Two atoms in a one-dimensional trap with a point barrier

Atoms A and B of masses 1 and 6 move on a continuous line, each in a harmonic trap with ħ = ω = 1, at whose centre sits a fixed point barrier C. Pairs repel by gδ(x − x′), with g(AB) = 10, g(AC) = 5 and g(BC) = 2. E is the third level of odd parity.

Bounds are rounded outwards (lower ones down, upper ones up). Gaps come from the printed numbers.

In mass-scaled coordinates this is a plane oscillator, where a pair of reduced mass μ makes a δ line of strength γ = g√μ: 10√(6/7) = 9.2582 for AB, 5√1 = 5.0000 for AC and 2√6 = 4.8990 for BC. Each ordering fills a wedge of angle φ, with cos²φ = (6/7) × 1/1² = 6/7 (22.208°) for BAC, cos²φ = (6/7) × 6/6² = 1/7 (67.792°) for ABC and φ = 90° for ACB. Free levels are 2, 2, 4, 4, 4, 4, 6, 6, …, and hard cores on all three pairs give 3 + 180°/90.000° in ACB, so 4 ≤ E ≤ 5.

Weinstein weakens each line by letting it act on only n Hermite modes. With G their free resolvent, each negative eigenvalue of 1/γ + G(ε) is a level lifted above ε. One mode for each line lifts this level by less than 0.01.

Rayleigh–Ritz with polynomials in each wedge's polar coordinates gives upper bounds. Gaps are relative to the shift from 4, about 0.736.
n | trial functions | lower | upper | gap | time
1 | hard cores | 4.00 | 5.00 | 136% | 0.13 s
2 | hard cores | 4.73 | 5.00 | 37% | 0.16 s
4 | 60 | 4.73567 | 4.73618 | 0.069% | 0.23 s
8 | 126 | 4.735715 | 4.735726 | 0.0015% | 0.42 s
16 | 270 | 4.7357227 | 4.7357248 | 0.00029% | 1.1 s
32 | 432 | 4.73572417 | 4.73572475 | 7.9×10⁻⁵% | 3.4 s
So 4.73572417 ≤ E ≤ 4.73572475. Eight modes give 4.695 without AB (whose trial ⟨V⟩ is 0.0005), 4.106 without AC (whose trial ⟨V⟩ is 0.093) and 4.079 without BC (whose trial ⟨V⟩ is 0.136).

The same methods enclose the other low levels of this symmetry.
level | free | bounds (lower at n = 8) | all cores hard
lowest | 2 | [2.794186, 2.794196] | 1 + 180°/90.000° ≈ 3.000 in ACB
second | 2 | [3.433569, 3.433629] | 1 + 180°/67.792° ≈ 3.655 in ABC
fourth | 4 | [4.754048, 4.754072] | 1 + 360°/90.000° ≈ 5.000 in ACB
fifth | 4 | [5.39510, 5.39536] | 3 + 180°/67.792° ≈ 5.655 in ABC
sixth | 4 | [5.959620, 5.959622] | 1 + 360°/67.792° ≈ 6.310 in ABC

Scaling all couplings:
g(AB), g(AC), g(BC) | lower at n = 16 | upper
1, 0.5, 0.2 | 4.1583712 | 4.1583714
5, 2.5, 1 | 4.5485411 | 4.5485424
20, 10, 4 | 4.8603978 | 4.8603999
100, 50, 20 | 4.9714889 | 4.9714896